Error bounds on the valence population of F in SiF⁺

SiF⁺ has a bond of 1.54 Å, with z pointing from Si to F. Ĥ is the Coulomb Hamiltonian of 10 electrons (12 more are frozen) in 8 orbitals: 5σ² 6σ² 2π⁴ 7σ² of Hartree–Fock (RHF) in cc-pVTZ, and the 3 virtual combinations closest to the STO-3G space. Its rounded integrals define a finite-basis problem, not the continuum one. Energies are in mEh, with totals counted from E(RHF) = −388.157 Eh. The Fock levels are 5σ −1898 (88% on F), 6σ −1055 (81% on F), 2π −955 (94% on F), 7σ −758 (90% on Si), 3π −154 (94% on Si) and 8σ 142 (80% on Si). Percentages are uncertified weights of orbitals on atoms and, below, of vectors in excitations i → a of the RHF determinant (only the largest are listed).

ψ is the lowest of 328 ¹A₁ states (in C₂v), and A is the valence population of F, the number of electrons in its atomic orbitals. Operators are projected on these states. Atomic orbitals are the valence STO-3G functions, projected on the active orbitals and Löwdin-orthogonalized. Enclose ⟨A⟩ in ψ from the means E, a and standard deviations σ, Δ of Ĥ, A in trial states φ: configuration interaction truncated by excitation rank. A sharp floor under the second level may be used. Bounds are rounded outwards. Widths are taken from the printed bounds; other table entries, intermediate steps and diagnostics use unrounded values.

As an exception, ratios quoted in the text come from the printed numbers. Bounds on sin θ are rounded up, and the worst-case cos θ down.

The one-electron matrix of A has the rounded eigenvalues 0 (×4), 1 (×4). Filling the unrounded ones from either end with 5 pairs gives A₋ = 2 ≤ A ≤ A₊ = 8. Shell by shell, RHF gives 2×0.8830 (5σ) + 2×0.8130 (6σ) + 4×0.9373 (2π) + 2×0.1074 (7σ) ≈ 7.356. The determinant's Δ² = 4×0.242² (2π → 3π) + 2×0.285² (5σ → 8σ) + 2×0.246² (6σ → 8σ) + 2×0.126² (7σ → 8σ) ≈ 0.74², and its σ² = 254² is 19% 7σ² → 3π², 15% 6σ 2π → 3π 8σ and 12% 2π² → 3π². The second ¹A₁ level (88% 2π → 3π), rounded down, is β = 359. A verified Cholesky factorization of Ĥ − β plus a rank-one term proves that only ψ lies below it (this step needs the whole matrix, and is not timed below).

Write ψ = φ cos θ + χ sin θ, with χ ⊥ φ. Any admixture of levels above β adds to the spread of φ's energy, so (Temple, Eckart) tan θ ≤ σ/(β − E), which for CISD is 90.58/(359 + 46.8): at worst, sin θ = 0.2179 and cos θ = 0.9759. If B ⪰ 0 has mean b in φ, Cauchy–Schwarz gives ⟨B⟩ ≥ ⟨ψ|B|φ⟩²/b ≥ (b cos θ − Δ sin θ)²/b for a positive bracket (Weinhold). Here a = 7.287 and Δ = 0.6975. For B = A − 2 the bracket is 5.287×0.9759 − 0.6975×0.2179 = 5.008, so ⟨A⟩ ≥ 2 + 5.008²/5.287 ≈ 6.74. For B = 8 − A the bracket is 0.713×0.9759 − 0.6975×0.2179 = 0.544, so ⟨A⟩ ≤ 8 − 0.544²/0.713 ≈ 7.59.

The same steps for each trial state, with the milliseconds taken to find it, give:
φ | dimension | ms | E | σ | a | Δ | sin θ ≤ | lower | upper
RHF | 1 | <0.1 | 0.0 | 254 | 7.356 | 0.742 | 0.578 | 4.90 | 7.99
CISD | 44 | 0.2 | −46.8 | 90.6 | 7.287 | 0.698 | 0.218 | 6.74 | 7.59
CISDT | 127 | 0.4 | −48.9 | 44.3 | 7.287 | 0.683 | 0.109 | 7.07 | 7.44
CISDTQ | 251 | 2 | −49.7 | 10.4 | 7.285 | 0.681 | 0.0256 | 7.247 | 7.321
CISDTQ5 | 309 | 2 | −49.7 | 1.71 | 7.285 | 0.681 | 0.00420 | 7.279 | 7.292

The RHF value, 7.3558, is first excluded by CISDTQ, and CISDTQ5 proves that correlation in this space lowers ⟨A⟩ by 0.063 to 0.077. The net charge on F, 7 − ⟨A⟩, lies in [−0.292, −0.279]. The width at CISDTQ5 is 18% of 0.0704, the distance from RHF's 7.3558 to the uncertified true 7.2854.

Diagonalization (uncertified) gives E₀ = −49.70 and ⟨A⟩ = 7.2854, and locates the slack. For some of the trial states, the table compares the bound on sin θ that an exact E₀ would allow with the true value, and then shows what the error χ is made of and how much it changes ⟨A⟩:
φ | E − E₀ | Eckart's √((E − E₀)/(β − E₀)) | true sin θ | χ | unsigned cosine of χ and (A − a)φ | linear term, sin 2θ ⟨χ, Aφ⟩ | ⟨A⟩ − a
CISD | 2.9 | 0.085 | 0.039 | 66% triples | 0.011 | −0.00061 | −0.0019
CISDT | 0.75 | 0.043 | 0.018 | 90% quadruples | 0.055 | −0.0014 | −0.0017
CISDTQ | 0.024 | 0.0077 | 0.0025 | 92% 5-fold excitations | 0.011 | 3.7×10⁻⁵ | 2.4×10⁻⁵
CISDTQ5 | 0.00041 | 0.0010 | 0.00025 | 95% 6-fold excitations | 0.014 | −4.7×10⁻⁶ | −4.9×10⁻⁶

At CISDT, the bound on sin θ is 6.1 times the truth: it allows for an error only 409 above E₀, while the root-mean-square excitation is 2430. For CISDT, (A − a)φ is 93% singles and χ mainly quadruples, and taking the two as parallel overstates the linear term 18-fold.

With CISDTQ5's sin θ ≤ 0.00420, other observables are bounded too:
observable | range | RHF | a | Δ | lower | upper
kinetic energy, ½Σp² over the 10 active electrons (in Eh) | [21.2, 34.2] | 29.302 | 29.222 | 1.94 | 29.205 | 29.238
Si–F spin correlation, the scalar product of the valence spins on the two atoms | [−3.75, 0] | −0.4133 | −0.4928 | 0.546 | −0.4975 | −0.4882

Varying Si–F, with new orbitals, CISDTQ5 gives:
Si–F | β − E | σ | sin θ ≤ | range | a | Δ | lower | upper
1.30 Å | 535 | 1.71 | 0.00320 | [2, 8] | 7.2441 | 0.723 | 7.2394 | 7.2488
1.54 Å | 409 | 1.71 | 0.00420 | [2, 8] | 7.285 | 0.681 | 7.279 | 7.292
1.80 Å | 297 | 1.15 | 0.00386 | [2, 8] | 7.3320 | 0.631 | 7.3270 | 7.3370
2.10 Å | 198 | 1.25 | 0.00632 | [2, 8] | 7.356 | 0.579 | 7.348 | 7.364
2.50 Å | 110 | 1.36 | 0.0124 | [2, 8] | 7.304 | 0.517 | 7.289 | 7.317

So ⟨A⟩ is higher at 2.10 Å than at any other value shown.